Three charges in a plane, odd under reflection: finding a lower bound with a short, complete proof

Particles 1, 2 and 3 move in the xy plane with masses 1, 1 and 4 and charges −1, −1 and 4, and their centre of mass is at rest. The distances of 1 and 2 from 3 are a and b, and from each other u. Throughout, ∇² stands for Σ∇ᵢ²/mᵢ and ∇f·∇g for Σ∇ᵢf·∇ᵢg/mᵢ, summed over the moving particles. E is the lowest level with orbital angular momentum 0 whose spatial wave function is odd under y → −y. In units with ħ = 1, in which the Coulomb energy of unit charges at unit distance is 1,
  H = −∇²/2 + V, with V = −4/a − 4/b + 1/u.
A large variational calculation gives E ≈ −4.83296 (computed), and the continuum for this symmetry starts at −128/45 (the symmetry rules out s orbitals). The task is to prove a lower bound without a basis set.

Use Hylleraas's coordinates s = a + b, t = a − b and u. Let p = ab, and let c = (a² + b² − u²)/(2ab) be the cosine of the angle at 3. So V = 1/u − 4s/p, and the configurations are |t| ≤ u ≤ s. The Cartesian coordinates x₁, y₁, x₂, y₂ are measured from 3. The lowest state is unique and has no nodes beyond those that its symmetry forces, so it is χ times a function of s, t and u that is even in t, where χ = x₁y₂ − y₁x₂. As ∇²χ = 0, ∇²(χf) = χΔf, where Δf = ∇²f + 2∇χ·∇f/χ. Then
  |∇s|² = 5/2 + c/2, |∇t|² = 5/2 − c/2, |∇u|² = 2, ∇s·∇t = 0, ∇s·∇u = s(1 − c)/u, ∇t·∇u = t(1 + c)/u, Δs = 15s/(4p), Δt = −15t/(4p), Δu = 6/u.

The local energy of φ = χ exp(−S) is
  W = Hφ/φ = V + ΔS/2 − |∇S|²/2.
For any state ψ of this form, integration by parts gives ⟨ψ|H − W|ψ⟩ = ∫|∇ψ − ψ∇φ/φ|²/2 ≥ 0, so E ≥ inf W (Barta's inequality). Here S must be finite inside the region. It may have cusps, but no kink across a surface, which would add a delta function to W. To be checked by hand, the proof must be short, so allow at most 30 terms in the numerator of W minus a constant, as one fraction in s, t and u. Limits are for ε → 0⁺. Proved bounds are rounded outwards.

A beam search adds simple terms to S one at a time, within that limit, with constants sized from the variational calculation. At each step it keeps up to three forms of S, judged by their gap to the computed E and the length of the numerator, and in all it tries about 70. The steps below retrace the winning form, and show in hindsight that all but the last fall short of the final bound. Each new term is compared with others that are picked afterwards, from those that do clearly worse, or from the best few of those that are too long for the search.

Start with S = αs, for which
  W = 1/u − 5α²/4 + (15α − 32)s/(8p) − α²c/4.
A search over simple configurations finds one that bounds inf W from above.
  At s = 1/ε + 0.5, t = 1/ε, u = 1/ε (particle 1 far away, in line on the same side of 3), W tends to W₁ = −3α²/2 + 15α/2 − 16.
So inf W ≤ W₁ = −53/8 − 3(2α − 5)²/8. Whatever the coefficients, that is at most −6.6.

Some candidates for a term βf, with all the coefficients optimized (computed):
  f | terms in the numerator | best β | inf W
  t²/s | 14 | −0.040 | −6.36
  t²/(2 + s²) | 47 | no gain (meaning under about 1% of what is left to gain)
  s²/(2 + s) | 26 | no gain
  t²/u | 15 | −0.056 | −6.14
  t²/(s + u) | 26 | −0.093 | −6.26
The winning form has f = t²/u, for which Δf = −2t²(3 + 2c)/u³ + (5 − c)/u − 15t²/(2up), so that S = αs + βt²/u and
  W = −2βt²(1 + c)/u³ − βt²/u³ + (5β + 2)/(2u) − 5α²/4 + αβst²(1 − c)/u³ + (15α − 32)s/(8p) + 2β²t⁴(1 + c)/u⁴ − β²t⁴/u⁴ − 15βt²/(4up) − 5β²t²/u² − βc/(2u) + β²t²c/u² − α²c/4.
A search over simple configurations finds a few that bound inf W from above.
  At s = 2ε, t = ε, u = ε (both at 3, in line on the same side of 3), εW tends to C₁ = 5α − 8β − 29/3, which must not be negative.
  At s = ε, t = 0, u = ε (both at 3, in line on opposite sides of 3), εW tends to C₂ = 15α/2 + 3β − 15, which must not be negative.
  At s = 2/ε, t = 1/ε, u = 1/ε (both far away, in line on the same side of 3), W tends to W₁ = −3α²/2 − β².
So inf W ≤ W₁ + 3C₁/13 + 5C₂/8 = −3α²/2 − β² + 1215α/208 + 3β/104 − 1207/104, which is concave. Whatever the coefficients, that is at most −5.91.

Some candidates for a term γf, with all the coefficients optimized (computed):
  f | terms in the numerator | best γ | inf W
  u | 16 | 0.32 | −5.81
  ln(0.3 + s − u) | 52 | 0.058 | −5.66
  u²/s | 25 | no gain
The winning form has f = u, for which Δf = 6/u, so that S = αs + βt²/u + γu.
The optimum has α ≈ 1.91, β ≈ −0.110 and γ ≈ 0.325. To leave room to round the coefficients, aim for E ≥ −5.9.

Round the coefficients to fractions one at a time, optimizing the rest again. Repeat with larger denominators, and keep the shortest proof found. With S = 23s/12 − t²/(8u) + u/3,
  ∂S/∂s = 23/12
  ∂S/∂t = −t/(4u)
  ∂S/∂u = 1/3 + t²/(8u²)
  ΔS = t²(3 + 2c)/(4u³) + (11 + c)/(8u) + 115s/(16p) + 15t²/(16up)
Multiply W + 5.9 by D = 2880u⁴(s² − t²), which is positive, one part at a time:
  D(V + 5.9) = 2880s²u³ − 46080su⁴ − 2880t²u³ + 16992s²u⁴ − 16992t²u⁴
  DΔS/2 = 1800s²t²u + 2160s²u³ + 41400su⁴ − 360t⁴u + 2160t²u³ − 360u⁵
  D|∇S|²/2 = 5290u⁴(3s² − 2t² − u²) + 460su(3t² + 8u²)(u² − t²) + 90t²u²(2s² − 3t² + u²) − 60t²(3t² + 8u²)(s² − u²) + 5(3t² + 8u²)²(s² − t²)
    = −135s²t⁴ − 60s²t²u² + 16190s²u⁴ − 1380st⁴u − 2300st²u³ + 3680su⁵ − 45t⁶ − 330t⁴u² − 10330t²u⁴ − 5290u⁶
  N = D(W + 5.9) = 1800s²t²u + 5040s²u³ − 4680su⁴ − 360t⁴u − 720t²u³ − 360u⁵ + 135s²t⁴ + 60s²t²u² + 802s²u⁴ + 1380st⁴u + 2300st²u³ − 3680su⁵ + 45t⁶ + 330t⁴u² − 6662t²u⁴ + 5290u⁶
Using the symmetry, put t = svw and u = sv, with s ≥ 0, 0 ≤ v ≤ 1 and 0 ≤ w ≤ 1. Then
  N = s⁵v³N₁
  N₁ = 5040 − 4680v + 802sv − 360v² + 1800w² − 3680sv² + 5290sv³ + 60svw² − 720v²w² + 2300sv²w² − 6662sv³w² + 135svw⁴ − 360v²w⁴ + 1380sv²w⁴ + 330sv³w⁴ + 45sv³w⁶
    = 360N₂ + svN₃
  N₂ = 14 − 13v − v² + 5w² − 2v²w² − v²w⁴ = (1 − v)²(14 + 5w²) + 5v(1 − v)(3 + 2w²) + v²w²N₄
  N₄ = 3 − w² = 1 − w² + 2
  N₃ = 802 − 3680v + 5290v² + 60w² + 2300vw² − 6662v²w² + 135w⁴ + 1380vw⁴ + 330v²w⁴ + 45v²w⁶
    = 88(3 − 7v + 4vw²)² + 477v²(1 − w²) + (1 − w²)²(10 + 517v² + 45v²w²) + (1 − v)(16v + 80w² + 268vw² + 125w⁴ + 1505vw⁴)
In the final forms, every term is a product of squares and of factors that are nonnegative in the allowed ranges, so W ≥ −5.9 everywhere, and E ≥ −5.9.